Ground-state energy of soft matter in 8 dimensions with the contact repulsion max(0, 1 − r/2)³

Identical classical particles lie in 8 dimensions at mean density 1, with the pair energy v(r) = max(0, 1 − r/2)³. They may coincide. Bound e₀, the infimum of the energy per particle e over all periodic configurations, with any cell and any number of particles in it.

Bounds are rounded outwards (lower ones down, upper ones up). Unless stated otherwise, gaps come from the printed bounds, and shares of the gap are rounded so that they add up.

Poisson summation gives, for any smooth and rapidly falling radial h,
e = [ĥ(0) − h(0)]/2 + ½ Σ n (v − h)(r) + ½ Σ m ĥ(k),
where n is the mean number of partners at distance r, m ≥ 0 is the Bragg intensity at |k| > 0 (1 for each reciprocal vector of a lattice), and transforms use exp(−2πik·x). The first term is Cohn and Kumar's bound if h ≤ v and ĥ ≥ 0. Numerically v̂(0) = 6.2972, and v̂ dips to −0.00011 at k = 1.61, so h = v isn't allowed.

The best trial crystal from a wider scan, and four of its rivals, with each pair on a site costing v(0) = 1. Both v and e use the unrounded r, and e covers all shells, with the tail bounded.
crystal | per site | first three r (n) on other sites | v(r) | e, at most
D₈ | 1 | 1.297 (112), 1.834 (1136), 2.246 (3136) | 0.0435, 0.000572, 0 | 2.7584
A₈ | 1 | 1.233 (72), 1.743 (756), 2.135 (2184) | 0.0565, 0.00211, 0 | 2.832
A₈* | 1 | 1.082 (18), 1.431 (72), 1.622 (240) | 0.0968, 0.0231, 0.00673 | 2.897
A₈* | 2 | 1.179 (36), 1.56 (144), 1.769 (480) | 0.0691, 0.0106, 0.00154 | 2.955
D₈* | 2 | 1.189 (32), 1.682 (736), 2.06 (896) | 0.0666, 0.00403, 0 | 3.049

A certificate of degree 3. With x = 0.8πr² and y = πk²/0.8, the transform takes x, x², x³ times e⁻ˣ to 4 − y, 20 − 10y + y², 120 − 90y + 18y² − y³ times 0.8^(−4) e⁻ʸ. So
h = (0.788 − 0.155x + 0.2x² − 0.0201x³) e⁻ˣ has
ĥ = 0.8^(−4) (1.756 − 0.036y − 0.1618y² + 0.0201y³) e⁻ʸ.
Interval arithmetic proves h ≤ v and ĥ ≥ 0. It's nearly tight at r = 0.34 (v = 0.5718, h = 0.5679), r = 1.93 (v = 4.288×10⁻⁵, h = 3.212×10⁻⁵) and k = 1.18 (ĥ = 7.8×10⁻⁵). With ĥ(0) = 4.2871 it gives e₀ ≥ 1.7.

Higher degrees, verified in the same way, with the best of five widths. Gaps are relative to the correlation energy, 0.3902, by which the upper bound undercuts the 3.1486 of uncorrelated particles. The shells (uncertified) are the first with a weight over 0.001 in the relaxed optimum, the cheapest n, m ≥ 0 that obey Poisson's formula to that degree. No configuration need have them.
degree | x/πr² | r (n) | k (m) | lower bound | gap | seconds (for that width)
3 | 0.8 | 0.342 (6), 1.931 (4307) | 1.181 (332) | 1.797 | 246% | 0.04
7 | 0.8 | 0.341 (1.3), 1.208 (58.2), 1.846 (1673) | 1.092 (57.5), 1.668 (1145) | 2.574 | 47% | 0.05
15 | 0.8 | 1.248 (84.4), 1.821 (1231), 2.344 (5942) | 1.086 (20.9), 1.614 (556) | 2.6863 | 18% | 0.07
27 | 1 | 1.25 (85.1), 1.82 (1209), 2.324 (5140) | 1.086 (20.7), 1.611 (545) | 2.6935 | 17% | 0.1
41 | 1.5 | 1.249 (85), 1.819 (1208), 2.323 (5098) | 1.086 (20.7), 1.61 (545) | 2.6937 | 17% | 0.3
So 2.6937 ≤ e₀ ≤ 2.7584.

The gap, from unrounded values, shell by shell in the best trial state:
shell | n or m | share of gap
r = 1.297 | 112 | 0.1%
r = 1.834 | 1136 | 0.9%
r = 2.246 | 3136 | 10.1%
k = 1.091 | 16 | 0.1%
k = 1.542 | 368 | 34.0%
k = 1.889 | 448 | 44.8%
Farther shells supply 10.0%.

The last h also proves e₀ ≥ 3.0867ρ − 0.393 at every density ρ.